Temple and Schur bounds for Ni₃Fe as a triangle with a dangling site

Sites 1, 2, 4 are Ni²⁺ (s = 1); site 3 is Fe³⁺ (s = 5/2). H = Σ J Sᵢ·Sⱼ over 4 bonds (model values, cm⁻¹):
J = 30 on 2–3, 3–4
J = 25 on 1–3
J = 12 on 1–2
Bound E(S), the lowest energy of total spin S, and find the ground state's spin.

Bounds are rounded outwards (lower ones down, upper ones up), and the squared elements w and the terms of Schur's sum are rounded up. Errors and differences come from the printed numbers.

With S(…) summing spins, H is H₀ = 12 S₁·S₂ + 30 S(1,2,4)·S₃ plus V = −5 S₁·S₃. If S(1,2) and S(1,2,4) have spins a and b, H₀ has Kambe's levels ε = 6 a(a+1) − 15 b(b+1) + 15 S(S+1) − 155.25. Also −5 S₁·S₃ ≥ −5×1×(5/2) = −12.5.

By Weyl, a sector's nth level is at least its nth ε − 12.5; ρ is this bound for n = 2. Its first Kambe state has ⟨H⟩ = η ≥ E, where each bond of V adds J × projection factors × the dot product of the groups it joins. V's squared elements w to other states follow from 6j symbols, and only nonzero ones are listed. Temple gives E ≥ η − Σw/(ρ − η) if η < ρ. The Schur complement gives E ≥ L if L < ρ and Σ w/(ε − 12.5 − L) ≤ η − L.

S = 1/2, 3 multiplets: (a, b) = (2, 3) at ε = −288, (1, 2) at −222, (2, 2) at −198.
  η = −288 − 5×(1/3)×(−10) = −814/3, between −271.33334 and −271.33333, and ρ = −234.5.
  To (1, 2) at −222: w = 5²×7/24 < 7.2917
  To (2, 2) at −198: w = 5²×7/72 < 2.4306
  Temple: E ≥ −271.33334 − 9.7223/36.83333 ≥ −271.598.
  Schur: L = −271.57 works, as 7.2917/37.07 + 2.4306/61.07 ≤ 0.19671 + 0.03981 = 0.23652 ≤ 0.23666.

S = 3/2, 6 multiplets: (a, b) = (2, 3) at ε = −243, (1, 2) at −177, (2, 2) at −153, (0, 1) at −129, …
  η = −243 − 5×(1/3)×(−17/2) = −1373/6, between −228.8334 and −228.8333, and ρ = −189.5.
  To (1, 2) at −177: w = 5²×16/15 < 26.67
  To (2, 2) at −153: w = 5²×16/45 < 8.889
  Temple: E ≥ −228.8334 − 35.559/39.3333 ≥ −229.738.
  Schur: L = −229.637 works, as 26.67/40.137 + 8.889/64.137 ≤ 0.6645 + 0.1386 = 0.8031 ≤ 0.8036.

Diagonalization certifies −271.4953 ≤ E(1/2) ≤ −271.4952. Errors from that upper end, relative to η − E ≈ −271.33333 + 271.4952 = 0.16187, with Schur and Ritz keeping the lowest Kambe states exactly:
  Weyl: ≥ −300.5 (17919%)
  Temple: ≥ −271.598 (64%)
  1 state: ≥ −271.57 (46%), ≤ −271.33333 (100%)
  2 states: ≥ −271.512 (10%), ≤ −271.458 (23%)
Second-order perturbation theory, −271.33333 − 7.2917/66 − 2.4306/90 ≈ −271.471, is too high by 15% of η − E.

For other spins Weyl gives E(5/2) ≥ −180.5 from (2, 3), E(7/2) ≥ −75.5 from (2, 3), E(9/2) ≥ 59.5 from (2, 3), and no less for the rest. So S = 1/2 is lowest, by between −229.637 + 271.4952 = 41.8582 and −228.8333 + 271.4953 = 42.662 cm⁻¹.